A Delsarte–Yudin test of the axes through an eigenspace embedding of the Gosset graph as a ground state of exp(−2r)/r on ℝP²⁰

N = 28 undirected axes in ℝ²¹ act as classical particles. Two at an angle θ have the distance r = sin θ. The energy E sums exp(−2r)/r over all 378 pairs, and E₀ is its minimum. The candidate is the axes through the vertices of the Gosset graph, which is distance-regular with intersection array {27, 10, 1; 1, 10, 27}, projected on the eigenspace −3 of its adjacency matrix and normalized.

Bounds are rounded outwards (lower ones down, upper ones up).

A vertex has 27, 27, 1 others at graph distances 1, 2, 3. The eigenvalue equation for the inner products t_i at distance i reads 27t₁ = −3, 1 + 16t₁ + 10t₂ = −3t₁, 10t₁ + 16t₂ + t₃ = −3t₂, so they are −1/9, 1/9, −1. Their squares sum to 8/3 over all vertices, which confirms the dimension 56/(8/3) = 21. Opposite points share an axis, so the counts at ± each inner product are added and halved.

Write exp(−2r)/r as f(t), with t = cos²θ. The zonal polynomials of ℝP²⁰ are P₁ = (21t − 1)/20, P₂ = (575t² − 138t + 3)/440, P₃ = (1305t³ − 675t² + 75t − 1)/704, … Decimals are calculated from unrounded values, and then rounded.
t | partners n | f | P₁ | P₂ | P₃
1/81 | 27 | 0.13787542 | −1/27 | 227/72171 | −161/649539
So E/N = ½ Σ n f = 1.8613182. The candidate's structure factors S_k = 1 + Σ n P_k are S₁ = 0, S₂ = 2900/2673, S₃ = 23896/24057, so it's a 1-design. Any configuration's S_k are sums of squares, and for h = Σ c_k P_k,
2E/N = 28c₀ − h(1) + Σ n (f − h) + Σ_(k≥1) c_k S_k.
A bound needs h ≤ f and c₁, c₂, … ≥ 0.

Equality needs h to touch f at the candidate's value of t, tangentially. That takes degree 1, which the design's strength covers. At t = 1/81, f = 0.13787542 and f′ = 0.2085339, so the tangent is h = 0.14523112 + 0.19860372 P₁. The slack f − h = (t − 1/81)² f⁽²⁾(ξ)/2 is nonnegative, like every derivative of f.

Hence E₀/N ≥ (28c₀ − h(1))/2 ≈ (28 × 0.14523112 − 0.34383484)/2. Both slack sums vanish exactly on the candidate, so it is a ground state, and 1.861318 ≤ E₀/N ≤ 1.861319. Newton's products have no negative coefficient on P₁, P₂, …, so the proof works for every f with nonnegative derivatives: the candidate is universally optimal in Cohn and Kumar's sense.